A bulk donor with Weyl spin–orbit coupling, in a Zeeman field

In effective atomic units, H = ½p² + 0.4σ·p − 0.05σ_z − 1/r, with Pauli matrices σ. Enclose E, the lowest level with J_z = L_z + σ_z/2 = 3/2, in the 3D continuum.

Bounds are rounded outwards (lower ones down, upper ones up). Gaps and percentages come from the printed numbers.

Without the attraction, H₀ has the lowest band ½p² − √((0.4p_x)² + (0.4p_y)² + (0.4p_z − 0.05)²). At its minimum the spin lies along the field, and the energy is E₀ = −0.4²/2 − 0.05 = −0.13.

Absorbing the coupling into a matrix gauge field costs at most (0.16 + 0.16 + 0.16)/2, so the diamagnetic inequality gives E ≥ −0.5 − 0.24 − 0.05 = −0.79. Giving 0.275p² to the attraction puts its lowest level in this sector, n = 2, at −0.125/0.55. Then the band of H₀ − 0.275p² starts at −0.4²/0.9 − 0.05 = −41/180. Together, E ≥ −0.4551. From above, the trial function r e^(−λr) with nℓ, m, spin = 2p, 1, ↑ has ⟨H⟩ = 0.5λ² − 0.5λ − 0.05, and λ = 0.5 gives E ≤ −0.175.

To prove E ≥ ε, show that H − ε has no negative eigenvalue. For a share t of the kinetic energy, write H − ε = [t(p² + λ²)/2 − 1/r] + W. The bracket is diagonal in the Sturmians, which are Coulomb functions with the common exponent λ and ⟨1/r⟩ = 1, here times i^ℓ. Its entries are tλn − 1, with n = radial nodes + ℓ + 1, so only the first few are negative. If W ≥ 0, then W ≥ WP(PWP)⁻¹PW for any projector P (Aronszajn), and with P on a few Sturmians that leaves a finite matrix. For one function φ, with w = ⟨s, Wφ⟩ on each Sturmian s, the determinant changes sign, so that one negative eigenvalue is lifted, if ⟨φ, Wφ⟩ + Σw²/(tλn − 1) < 0. Sturmians left out of a table have w = 0.

Take t = 0.53, λ = 0.8 and ε = −0.39. Then the band of H₀ − 0.265p² starts at −0.4²/0.94 − 0.05 = −207/940. That is at least ε + tλ²/2 = −0.2204, so W ≥ 0. For the single Sturmian φ with nℓ, m, spin = 2p, 1, ↑,
  Wφ = [0.752/r + 0.07 + 0.4σ·p − 0.05σ_z]φ.
The table has each operator's element between s and φ at λ = 1. By scaling, w is their sum with the weights 0.07/0.8 = 0.0875, 0.4 and −0.05/0.8 = −0.0625, plus 0.752 for s = φ.
s (nℓ, m, spin) | overlap | σ·p | σ_z | w | tλn − 1 | w²/(tλn − 1)
2p, 1, ↑ | 2 | 0 | 2 | 0.8020 | −0.152 | −4.232
3p, 1, ↑ | −1 | 0 | −1 | −0.02500 | 0.272 | 0.0023
3d, 2, ↓ | 0 | −2 | 0 | −0.8000 | 0.272 | 2.353
3d, 1, ↑ | 0 | 1 | 0 | 0.4000 | 0.272 | 0.5882
The last column and ⟨φ, Wφ⟩ = 0.8020 add up to −0.49 < 0. That lifts the bracket's only negative entry, so E ≥ −0.39.

A mixture φ = Σ c·s does better, at t = 0.4, λ = 0.9 and ε = −0.353. Then the band of H₀ − 0.2p² starts at −0.4²/1.2 − 0.05 = −11/60. That covers ε + tλ²/2 = −0.191. With ⟨X⟩ for ⟨s, Xφ⟩ at λ = 0.9,
  w = ⟨s, Wφ⟩ = 0.54·n·c − 0.052⟨1⟩ + 0.4⟨σ·p⟩ − 0.05⟨σ_z⟩.
s (nℓ, m, spin) | c | ⟨1⟩ | ⟨σ·p⟩ | ⟨σ_z⟩ | w | tλn − 1 | w²/(tλn − 1)
2p, 1, ↑ | 15 | 34.444 | −18.000 | 34.444 | 5.4867 | −0.28 | −107.51
3p, 1, ↑ | −1 | −20.000 | 0 | −20.000 | 0.42000 | 0.08 | 2.2050
3d, 2, ↓ | 7 | 23.333 | −30.000 | −23.333 | −0.70667 | 0.08 | 6.2423
3d, 1, ↑ | −4 | −13.3333 | 15.0000 | −13.3333 | 0.88000 | 0.08 | 9.6800
4p, 1, ↑ | 0 | 1.7568 | 5.6921 | 1.7568 | 2.0976 | 0.44 | 9.9998
4d, 2, ↓ | 0 | −9.5258 | 2.4495 | 9.5258 | 0.99885 | 0.44 | 2.2675
4d, 1, ↑ | 0 | 5.4433 | −1.2247 | 5.4433 | −1.0451 | 0.44 | 2.4824
4f, 2, ↓ | 0 | 0 | 1.22474 | 0 | 0.48990 | 0.44 | 0.545
4f, 1, ↑ | 0 | 0 | −0.77460 | 0 | −0.30984 | 0.44 | 0.218
Here Σ cw = 73.41 and the last column sums to −73.87. Their total is negative, so E ≥ −0.353.

Now P takes all Sturmians with n ≤ N. The upper bound is Rayleigh–Ritz's in the same shells, with its own λ, and both are checked in interval arithmetic.
N | functions | λ | t | lower | upper | gap/binding | seconds, given λ
2 | 1 | 0.8 | 0.53 | −0.390 | −0.17 | 1.0 | 0.009
3 | 4 | 0.8 | 0.46 | −0.3498 | −0.3361 | 0.064 | 0.009
4 | 9 | 0.8 | 0.45 | −0.3438 | −0.3412 | 0.012 | 0.009
6 | 25 | 0.8 | 0.45 | −0.342541 | −0.342511 | 1.4e-4 | 0.01
8 | 49 | 0.8 | 0.45 | −0.34252844 | −0.34252814 | 1.4e-6 | 0.01
11 | 100 | 0.8 | 0.45 | −0.34252831815 | −0.34252831790 | 1.2e-9 | 0.02
The binding energy obeys 0.21252831790 ≤ E₀ − E ≤ 0.21252831815, and relative gaps use its lower end. The earlier lower bounds fall short of the best upper one by 211% (diamagnetic inequality), 53% (shared kinetic energy), 22% (one-function projection) and 4.9% (mixture).

Perturbation theory from −1/8 adds −0.05 at first order, and −0.4 (ℓ = 2) at second order. Its total, −0.575, is below the best lower bound by 109% of the binding energy.

Keeping only the lowest angular momenta, at N = 6 and the same λ, with t searched afresh:
max ℓ | its weight in ψ at N = 11 (uncertified) | lower | upper
1 | 0.6433 | −0.387 | −0.17
2 | 0.3483 | −0.3438 | −0.3408
3 | 0.0082 | −0.342553 | −0.342485
4 | 1.1e-4 | −0.342541 | −0.342511

The best Ritz function's moments (uncertified), with the first trial's in brackets, are ⟨1/r⟩ ≈ 0.344 (0.250), ⟨r⟩ ≈ 3.50 (5.00), ⟨σ·p⟩ ≈ −0.705 (0) and ⟨σ_z⟩ ≈ 0.587 (1.00).

Other levels, bounded the same way:
sector | level | lower | upper | level − E ≥ | ≤
J_z = 1/2 | 1 | −0.73448 | −0.73447 | −0.39196 | −0.39194
J_z = −1/2 | 1 | −0.66332 | −0.66331 | −0.32080 | −0.32078
J_z = −3/2 | 1 | −0.30778 | −0.30777 | 0.03474 | 0.03476

The sector's lowest level of H + gσ_z is concave in g, and its slope is the mean ⟨σ_z⟩. So the chords between lower bounds at ±g and E ≤ −0.34252831790 enclose that mean.
g | lower at g | lower at −g | mean ≥ | ≤
0.01 | −0.33683533828 | −0.34855932780 | 0.569 | 0.604
0.002 | −0.34136156515 | −0.34370858114 | 0.5833 | 0.5902
0.0002 | −0.34241103032 | −0.34264574107 | 0.58643 | 0.58712